The equation of state of the infinite-U Hubbard model on the zigzag ladder

Spin-½ electrons move on an infinite one-dimensional lattice, and the operators c are projected so that no site is doubly occupied. The bonds are of two types:
  α (first neighbours): j–(j+1)
  β (second neighbours): j–(j+2)
Each site has four bonds.

  H = −Σ_bonds t T_ij,

with T_ij = Σ_σ (c†_iσ c_jσ + h.c.) and n_i = n_i↑ + n_i↓. Here t = −1. Let e(n) be the ground-state energy per site at n electrons per site. What do bounds on it prove about the chemical potential, the charge gap at n = 1/2 and phase separation?

Bounds are rounded outwards (lower ones down, upper ones up), the lines' intercepts down and trial values Φ up; a tiny safety margin can shift even round values. Percentages come from the printed numbers.

Lower bounds come from Anderson's argument. In a symmetry-averaged state equivalent terms have equal means, so one cell of H − μ Σ n_i has the same mean as any cluster operator h with the same total coefficient for each type of term. That mean is at least the lowest level of h over all particle numbers. The coefficients are optimized on the sites 0 1 2 3 4, and then on 0 1 2 3 4 5 6 7 8 9, there with T_ij and S_i·S_j allowed on further pairs (S_i the spin at i), in 7 s a point. Upper bounds are from matrix-product states of bond dimension up to 56. The gap between the two is given relative to the energy that the upper bound gains over uncorrelated sites, filled at random. These have energy 0.

At n = 1/2, with sites numbered from 1 as listed, the coefficients on five sites, at μ = −0.1, round to
  h = 0.25(T_12 + T_45)/2 + 0.75(T_23 + T_34)/2 + 0.76(T_13 + T_35)/2 + 0.24 T_24 − 0.13(n_1 + n_5)/2 + 0.11(n_2 + n_4)/2 + 0.12 n_3.
With 0, 1, 2, … electrons the lowest levels are about 0.00, −0.60, −0.868, −0.869, −0.855, 0.10. The proved minimum gives e ≥ −0.8687 − 0.1 × 0.5 = −0.9187. A separate certificate, not shown, has less rounded coefficients, and its own minimum over all particle numbers gives −0.9180.

The table's other lower bounds, including all those on 10 sites, come from separate certificates that are not shown. Unless stated otherwise, what follows uses the better lower bound in each row. Each certificate holds at every density, as a line of slope μ below e(n).
n | lower bound, 5 sites | lower bound, 10 sites | upper bound | gap | the better bound's line
1/5 | −0.4501 | −0.4473 | −0.4249 | 5.3% | −0.0793 − 1.84n
1/4 | −0.5626 | −0.5350 | −0.5145 | 4.0% | −0.112 − 1.692n
1/3 | −0.7501 | −0.6672 | −0.6429 | 3.8% | −0.1749 − 1.477n
2/5 | −0.8945 | −0.7588 | −0.7207 | 5.3% | −0.3536 − 1.013n
1/2 | −0.9180 | −0.8229 | −0.7953 | 3.5% | −0.5739 − 0.498n
3/5 | −0.9202 | −0.8509 | −0.8211 | 3.6% | −0.8509
2/3 | −0.9108 | −0.8510 | −0.8269 | 2.9% | −0.851
3/4 | −0.8623 | −0.7910 | −0.7684 | 2.9% | −1.874 + 1.444n
4/5 | −0.8001 | −0.7041 | −0.6769 | 4.0% | −2.3513 + 2.059n
Exactly, e(0) = 0.

Since e is convex, its slopes on either side of n lie between those of any chords to a lower and a higher density. The best chords give:
  n = 1/5: μ ≥ (−0.4473 − 0)/0.2 ≥ −2.24 and μ ≤ (−0.6429 + 0.4473)/(2/15) ≤ −1.46
  n = 1/4: μ ≥ (−0.5350 − 0)/0.25 ≥ −2.14 and μ ≤ (−0.6429 + 0.5350)/(1/12) ≤ −1.29
  n = 1/3: μ ≥ (−0.6672 + 0.4249)/(2/15) ≥ −1.82 and μ ≤ (−0.7207 + 0.6672)/(1/15) ≤ −0.80
  n = 2/5: μ ≥ (−0.7588 + 0.5145)/0.15 ≥ −1.63 and μ ≤ (−0.7953 + 0.7588)/0.1 ≤ −0.36
  n = 1/2: μ ≥ (−0.8229 + 0.7207)/0.1 ≥ −1.03 and μ ≤ (−0.8269 + 0.8229)/(1/6) ≤ −0.02
  n = 3/5: μ ≥ (−0.8509 + 0.7953)/0.1 ≥ −0.56 and μ ≤ (−0.8269 + 0.8509)/(1/15) ≤ 0.36
  n = 2/3: μ ≥ (−0.8510 + 0.7953)/(1/6) ≥ −0.34 and μ ≤ (−0.7684 + 0.8510)/(1/12) ≤ 1.00
  n = 3/4: μ ≥ (−0.7910 + 0.8269)/(1/12) ≥ 0.43 and μ ≤ (−0.6769 + 0.7910)/0.05 ≤ 2.29
  n = 4/5: μ ≥ (−0.7041 + 0.7684)/0.05 ≥ 1.28
The charge gap at n = 1/2, the jump of the slope, is at most −0.02 + 1.03 = 1.01. Chords cannot show that it is positive.

If two densities coexist, e is linear between them. That rules out these pairs, and any that enclose them:
  0 and 1/3: mixed with weights 2/5 and 3/5, they have energy at least −0.4004, but e(1/5) ≤ −0.4249;
  1/4 and 1/2: mixed with weights 2/5 and 3/5, they have energy at least −0.7078, but e(2/5) ≤ −0.7207;
  1/3 and 3/5: mixed with weights 3/8 and 5/8, they have energy at least −0.7821, but e(1/2) ≤ −0.7953;
  2/5 and 2/3: mixed with weights 5/8 and 3/8, they have energy at least −0.7934, but e(1/2) ≤ −0.7953;
  3/5 and 3/4: mixed with weights 5/9 and 4/9, they have energy at least −0.8243, but e(2/3) ≤ −0.8269;
  2/3 and 4/5: mixed with weights 3/8 and 5/8, they have energy at least −0.7592, but e(3/4) ≤ −0.7684.

At a given μ the density minimizes e − μn. A line a + sn and a trial value Φ of e − μn then require a + (s − μ)n ≤ Φ.
  At μ = −1.1 the state with n = 2/5 reaches −0.2807, so n ≥ (−0.2807 + 0.1120)/(−1.692 + 1.1) ≥ 0.28 and n ≤ (−0.2807 + 0.5739)/(−0.498 + 1.1) ≤ 0.49.
  At μ = −0.3 the state with n = 1/2 reaches −0.6453, so n ≥ (−0.6453 + 0.3536)/(−1.013 + 0.3) ≥ 0.40 and n ≤ (−0.6453 + 0.8509)/(0 + 0.3) ≤ 0.69.
  At μ = 0.5 the state with n = 2/3 reaches −1.1602, so n ≥ (−1.1602 + 0.8509)/(0 − 0.5) ≥ 0.61 and n ≤ (−1.1602 + 1.8740)/(1.444 − 0.5) ≤ 0.76.
  At μ = 1.3 the state with n = 3/4 reaches −1.7434, so n ≥ (−1.7434 + 0.8509)/(0 − 1.3) ≥ 0.68 and n ≤ (−1.7434 + 2.3513)/(2.059 − 1.3) ≤ 0.81.